Lower bounds from smaller clusters, for charges (+2, −1, +1, −1) of masses (∞, 2, 1, 1)

Four point charges move in continuous three-dimensional space, with H = Σ pᵢ²/2mᵢ + Σᵢ<ⱼ qᵢqⱼ/rᵢⱼ and ħ = 1. Particles 1 to 4 have charges +2, −1, +1, −1 and masses ∞, 2, 1, 1. E is the bottom of the spectrum. Labels such as 12 name groups of particles. Bound E by splitting H.

Bounds are rounded outwards (lower ones down, upper ones up). Gaps, and percentages of them, come from the printed numbers.

If H is split into pieces, E is at least the sum of their ground energies. An attraction −g/r with kinetic energy νk²/2, where the momentum k is conjugate to the separation, has the ground energy −g²/(2ν). An isolated pair has ν = 1/mᵢ + 1/mⱼ:
attracting pairs | g | ν | energy alone
12 | 2 | 0.5 | −4
14 | 2 | 1 | −2
23 | 1 | 1.5 | −1/3
34 | 1 | 2 | −0.25

Drop the repulsions (13, 24) and divide each particle's kinetic energy equally among its attractions. Rounded down, the pairs get ν₁₂ = 0.25; ν₁₄ = 0.5; ν₂₃ = 0.75; ν₃₄ = 1, so E ≥ −½[4/0.25 + 4/0.5 + 1/0.75 + 1/1] ≥ −13.167. Better, particle 2 gives all to 12; 3 gives 0.5 to 23 and 0.5 to 34; 4 gives all to 14. Then ν₁₂ = ν₂₃ = ν₃₄ = 0.5; ν₁₄ = 1, and E ≥ −½[4/0.5 + 4/1 + 2 × 1/0.5] = −8.000.

Any combination Σcₙpₙ with cⱼ − cᵢ = 1 (and c₁ = 0) is conjugate to the separation of i and j. A semidefinite program picks
k₁₂ = p₂ + 0.12p₃ + 0.01p₄, ν₁₂ = 0.489
k₁₄ = 0.14p₃ + p₄, ν₁₄ = 0.924
k₂₃ = −0.1p₂ + 0.9p₃ + 0.06p₄, ν₂₃ = 0.717
k₃₄ = −0.01p₂ − 0.7p₃ + 0.3p₄, ν₃₄ = 0.789
To three decimals, Σνk² is 0.496p₂² + 0.993p₃² + 0.998p₄² − 0.001p₂·p₃ − 0.004p₂·p₄ + 0.006p₃·p₄, and twice the kinetic energy is 0.5p₂² + p₃² + p₄². Unrounded, the latter minus the former is positive semidefinite. So E ≥ −½[4/0.489 + 4/0.924 + 1/0.717 + 1/0.789] ≥ −7.586.

A triple can also keep part of a repulsion. Each takes a positive part of the kinetic form, which fixes its three ν (rounded here, with their shares of the isolated values; the rest of each is spent in triples that lack that pair). Its energy is at least inf (hφ)/φ for its Hamiltonian h and any φ > 0 (Barta). Here log φ is a polynomial of 255 terms in compactified distances, and Bernstein expansions verify the infimum. With optimized shares:
124: potential −1.56/r₁₂ − 1.56/r₁₄ + 1/r₂₄, with ν₁₂ = 0.3865 (77%), ν₁₄ = 0.6702 (67%), ν₂₄ = 1.0232 (68%). Its pair 12 alone would have −3.148, and the triple is above −3.5109.
123: potential −0.44/r₁₂ − 1/r₂₃ + 1/r₁₃, with ν₁₂ = 0.1135 (23%), ν₂₃ = 0.5862 (39%), ν₁₃ = 0.1838 (18%). Its pair 12 alone would have −0.8529, and the triple is above −0.8687.
134: potential −0.44/r₁₄ − 1/r₃₄ + 1/r₁₃, with ν₁₄ = 0.3284 (33%), ν₃₄ = 1.6962 (85%), ν₁₃ = 0.5319 (53%). Its pair 14 alone would have −0.2948, and the triple is above −0.2997.
No attraction goes to 234. So E ≥ −3.5109 − 0.8687 − 0.2997 ≥ −4.680.

From above, 200 correlated Gaussians give E ≤ −4.630, in ball arithmetic. Relative to that energy:
pieces | E ≥ | gap | seconds
pairs, equal shares | −13.167 | 184% | –
pairs, tuned shares | −8.000 | 73% | –
pairs, mixed momenta | −7.586 | 64% | 0.05
triples | −4.680 | 1.1% | 91
Thus −4.680 ≤ E ≤ −4.630, from the row for triples. Triples close 98% of the gap that pairs leave.

The rest is uncertified. The triples' own trial energies add up to −4.643, so up to about 74% of their gap comes from bounding them, and the rest from the splitting. With the repulsions dropped, the best triples would give about −7.43. In the Gaussian state the repulsion is 0.0124 (13) and 1.09 (24), or 37% of the pairs' gap of 2.956. Each triple's mean in that state exceeds its bound. The last column is the loss, relative to |E|, of the best splitting without that triple and its copies.
triple | mean | excess, over all copies | loss without it
124 | −3.4921 | 0.0188 | 29%
123 | −0.8506 | 0.0181 | 11%
134 | −0.2880 | 0.0117 | 8.5%

The relaxations' optimal ⟨1/r⟩, beside the Gaussian state's:
pairs | coupling | pairs' optimum | triples' optimum | Gaussians
12 | −2 | 4.09 | 3.9 | 3.87
13 | +2 | dropped | not resolved | 0.00620
14 | −2 | 2.16 | 1.3 | 1.30
23 | −1 | 1.39 | not resolved | 0.00620
24 | +1 | dropped | 1.1 | 1.09
34 | −1 | 1.27 | 0.024 | 0.00620